Ground-state bootstrap of a soft mode with two components

On the whole of ℝ², with ħ = 1, H = ½(p_x² + p_y²) + V and
  V = −3(x² + y²) + 0.5(x² + y²)² + 0.5x²y² + 0.25(x³ − 3xy²) − 0.5xy.
Bound the ground energy E₀ on both sides.

Bounds, including derived ones, are rounded outwards (lower ones down, upper ones up). Widths, growth factors and percentages come from the printed numbers, and keep two significant digits.

Expanded, V = 0.5x⁴ + 1.5x²y² + 0.5y⁴ + 0.25x³ − 0.75xy² − 3x² − 0.5xy − 3y². The partial derivatives of V are
  V_x = 2x³ + 3xy² + 0.75x² − 0.75y² − 6x − 0.5y
  V_y = 3x²y + 2y³ − 1.5xy − 0.5x − 6y
Stationarity, ⟨[H, O]⟩ = 0, gives
  O = xp_x: ⟨p_x²⟩ = 2⟨x⁴⟩ + 3⟨x²y²⟩ + 0.75⟨x³⟩ − 0.75⟨xy²⟩ − 6⟨x²⟩ − 0.5⟨xy⟩
  O = yp_y: ⟨p_y²⟩ = 3⟨x²y²⟩ + 2⟨y⁴⟩ − 1.5⟨xy²⟩ − 0.5⟨xy⟩ − 6⟨y²⟩
  O = p_x: 2⟨x³⟩ + 3⟨xy²⟩ + 0.75⟨x²⟩ − 0.75⟨y²⟩ − 6⟨x⟩ − 0.5⟨y⟩ = 0
  O = p_y: 3⟨x²y⟩ + 2⟨y³⟩ − 1.5⟨xy⟩ − 0.5⟨x⟩ − 6⟨y⟩ = 0
So E₀ = ⟨ε⟩, with ε = 1.5x⁴ + 4.5x²y² + 1.5y⁴ + 0.625x³ − 1.875xy² − 6x² − xy − 6y².

Every state has ⟨O†O⟩ ≥ 0, and the ground state also has ⟨O†[H, O]⟩ ≥ 0, as O cannot lower its energy. For O = ∂_x + W, with a polynomial W, these are ⟨P⟩ ≥ 0 and ⟨N⟩ ≥ 0, where
  P = xV_x + W² − W_x, N = ½V_xx − 2WV_x + 0.5|∇W|², and likewise in the other variables.

From below:
  O = ∂_x + 0.3 + 0.6x − 0.1y + 0.1x² − 0.2y²: P₁ = 2.01x⁴ + 2.96x²y² + 0.04y⁴ + 0.87x³ − 0.02x²y − 0.99xy² + 0.04y³ − 5.58x² − 0.62xy − 0.11y² + 0.16x − 0.06y − 0.51
  O = ∂_y − 0.7 + 0.7y + 0.3x² − xy + 0.3y²: P₂ = 0.09x⁴ − 0.6x³y + 4.18x²y² − 0.6xy³ + 2.09y⁴ + 0.42x²y − 2.9xy² + 0.42y³ − 0.42x² + 0.9xy − 5.93y² + x − 1.58y − 0.21
  ε − 0.5P₁ − 0.5P₂ = 0.45x⁴ + 0.3x³y + 0.93x²y² + 0.3xy³ + 0.435y⁴ + 0.19x³ − 0.2x²y + 0.07xy² − 0.23y³ − 3x² − 1.14xy − 2.98y² − 0.58x + 0.82y + 0.36
This equals −5 + vᵀGv, where the positive pivots of G's Gaussian elimination show that it is a sum of squares:
  v = (y², xy, x², y, x, 1), G = [0.435, 0.15, 0.43, −0.115, 0.0781, −1.51; 0.15, 0.07, 0.15, −0.0431, 0.0232, −0.537; 0.43, 0.15, 0.45, −0.1232, 0.095, −1.52; −0.115, −0.0431, −0.1232, 0.04, −0.033, 0.41; 0.0781, 0.0232, 0.095, −0.033, 0.04, −0.29; −1.51, −0.537, −1.52, 0.41, −0.29, 5.36], pivots ≈ 0.44, 0.018, 0.025, 0.0055, 0.0047, 0.070
Hence E₀ ≥ −5.

From above:
  O = ∂_x + 1.2x: N₃ = −4.8x⁴ − 7.2x²y² − 1.8x³ + 1.8xy² + 17.4x² + 1.2xy + 1.5y² + 0.75x − 2.28
  O = ∂_y + 1.4y: N₄ = −8.4x²y² − 5.6y⁴ + 4.2xy² + 1.5x² + 1.4xy + 19.8y² − 0.75x − 2.02
  −ε − 0.32N₃ − 0.27N₄ = 0.036x⁴ + 0.072x²y² + 0.012y⁴ − 0.049x³ + 0.165xy² + 0.027x² + 0.238xy + 0.174y² − 0.0375x + 1.275
This equals 1.15 + vᵀGv:
  v = (y², xy, x², y, x, 1), G = [0.012, 0, −0.005, 0, 0.01, −0.005; 0, 0.082, 0, 0.0725, 0.02, 0.03; −0.005, 0, 0.036, −0.02, −0.0245, −0.03; 0, 0.0725, −0.02, 0.184, 0.089, 0; 0.01, 0.02, −0.0245, 0.089, 0.087, −0.01875; −0.005, 0.03, −0.03, 0, −0.01875, 0.125], pivots ≈ 0.012, 0.082, 0.034, 0.11, 0.029, 0.053
Hence E₀ ≤ −1.15.

Give weight 1 to x and y and weight 2 to each momentum. Both conditions, for all O up to a total weight, and stationarity, for products of two such O, form a semidefinite program in the moments. Its least and greatest ⟨H⟩ bound E₀, and its duals are checked exactly. The width between the bounds is relative to the zero-point energy, E₀ − min V ≈ 2.98.

constraints | free moments | lower | upper | width | seconds
⟨V⟩ with position moments only | 14 | −6.0922 | none | — | 0.02
weight 2, without ⟨O†[H, O]⟩ ≥ 0 | 11 | −4.86 | none | — | 0.02
weight 2 (8 operators) | 17 | −4.86 | −1.47 | 1.1 | 0.03
weight 3 (16 operators) | 35 | −3.36 | −1.64 | 0.58 | 0.1
weight 4 (30 operators) | 52 | −3.127 | −2.35 | 0.26 | 0.6
weight 5 (50 operators) | 85 | −3.11017 | −2.99 | 0.040 | 3
weight 6 (80 operators) | 115 | −3.109224 | −3.071 | 0.013 | 14
weight 7 (120 operators) | 167 | −3.1091723 | −3.10828 | 3.0×10⁻⁴ | 69

Trial states give E₀ ≤ −3.026 (Hartree product) and E₀ ≤ −3.1091703 (44 oscillator states a variable). The bootstrap's upper bound passes the first at weight 6.

With constraints left out at weight 5, each bound's distance from the opposite end of the best interval, [−3.1091723, −3.1091703], grows by the factor in brackets:

restriction | lower | upper
momenta appear in no product | −3.47 (×360) | −1.60 (×13)
no product of two momenta | −3.129 (×20) | −2.44 (×5.6)
no O above weight 2 mixes variables | −3.33 (×220) | −2.15 (×8.0)
⟨O†O⟩ only to weight 4 | −3.1136 (×4.4) | −2.57 (×4.5)
no O of weight 5 acts on y | −3.122 (×13) | −2.42 (×5.8)

The same constraints bound other means. The further columns are uncertified.

mean of | certified at weight 5 | a loose optimum at weight 2, without ⟨O†[H, O]⟩ ≥ 0 | Hartree product state
x | [−1.7, 0.8] | −0.12 | −1.68
y | [−0.2, 1.4] | 0.16 | −0.13
x² | [0.7, 2.9] | 1.52 | 3.00
y² | [0.2, 2.2] | 1.85 | 0.21
xy | [0.22, 0.95] | 0.45 | 0.21
x⁴ | [1.2, 10.4] | 4.52 | 10.85
p_x² | [1.07, 1.44] | 0.31 | 1.53

The covariance of x and y is in [−0.9, 3.4], which leaves its sign open. A Gaussian with variances 0.16 and 0.19, centred at (−1.7, −0.12), gives E₀ ≤ −2.998, above the best upper bound by 3.7% of the zero-point energy. The harmonic approximation min V + ½Σω, with min V ≈ −6.092 and ω ≈ 2.81, 3.69, gives −2.842, which is provably too high.